Temple and Schur bounds for Fe₃Gd as a square

Sites 1, 2, 4 are Fe³⁺ (s = 5/2); site 3 is Gd³⁺ (s = 7/2). H = Σ J Sᵢ·Sⱼ over 4 bonds (model values, cm⁻¹):
J = 20 on 1–2, 1–4
J = 1 on 2–3, 3–4
Bound E(S), the lowest energy of total spin S, and find the ground state's spin.

Bounds are rounded outwards (lower ones down, upper ones up), and the squared elements w and the terms of Schur's sum are rounded up. Errors and differences come from the printed numbers.

With S(…) summing spins, H is H₀ = 20 S₁·S(2,4) + S(1,2,4)·S₃ plus V = −S₁·S₃. If S(2,4) and S(1,2,4) have spins a and b, H₀ has Kambe's levels ε = −10 a(a+1) + 9.5 b(b+1) + 0.5 S(S+1) − 95.375. Also −S₁·S₃ ≥ −(5/2)×(7/2) = −8.75.

By Weyl, a sector's nth level is at least its nth ε − 8.75; ρ is this bound for n = 2. Its first Kambe state has ⟨H⟩ = η ≥ E, where each bond of V adds J × projection factors × the dot product of the groups it joins. V's squared elements w to other states follow from 6j symbols, and only nonzero ones are listed. Temple gives E ≥ η − Σw/(ρ − η) if η < ρ. The Schur complement gives E ≥ L if L < ρ and Σ w/(ε − 8.75 − L) ≤ η − L.

S = 1, 15 multiplets: (a, b) = (5, 5/2) at ε = −311.25, (5, 7/2) at −244.75, (4, 5/2) at −211.25, (5, 9/2) at −159.25, …
  η = −311.25 − 1×(−5/7)×(−45/4) = −2235/7, between −319.28572 and −319.28571, and ρ = −253.5.
  To (5, 7/2) at −244.75: w < 4.133
  Temple: E ≥ −319.28572 − 4.133/65.78571 ≥ −319.3486.
  Schur: L = −319.3485 works, as 4.133/65.8485 ≤ 0.06277 ≤ 0.06278.

S = 2, 22 multiplets: (a, b) = (5, 5/2) at ε = −309.25, (4, 3/2) at −256.75, (5, 7/2) at −242.75, (4, 5/2) at −209.25, …
  η = −309.25 − 1×(−5/7)×(−37/4) = −2211/7, between −315.85715 and −315.85714, and ρ = −265.5.
  To (5, 7/2) at −242.75: w < 11.48
  Temple: E ≥ −315.85715 − 11.48/50.35714 ≥ −316.0852.
  Schur: L = −316.0351 works, as 11.48/64.5351 ≤ 0.17789 ≤ 0.17795.

Diagonalization certifies −319.343118 ≤ E(1) ≤ −319.343117. Errors from that upper end, relative to η − E ≈ −319.28571 + 319.343117 = 0.057407, with Schur and Ritz keeping the lowest Kambe states exactly:
  Weyl: ≥ −320 (1144%)
  Temple: ≥ −319.3486 (9.6%)
  1 state: ≥ −319.3485 (9.4%), ≤ −319.28571 (100%)
  2 states: ≥ −319.343119 (<0.01%), ≤ −319.343098 (0.033%)
Second-order perturbation theory, −319.28571 − 4.133/66.5 ≈ −319.3479, is too low by 8.3% of η − E.

For other spins Weyl gives E(3) ≥ −315 from (5, 5/2), E(4) ≥ −311 from (5, 5/2), E(5) ≥ −306 from (5, 5/2), and no less for the rest. So S = 1 is lowest, by between −316.0351 + 319.343117 = 3.308017 and −315.85714 + 319.343118 = 3.485978 cm⁻¹.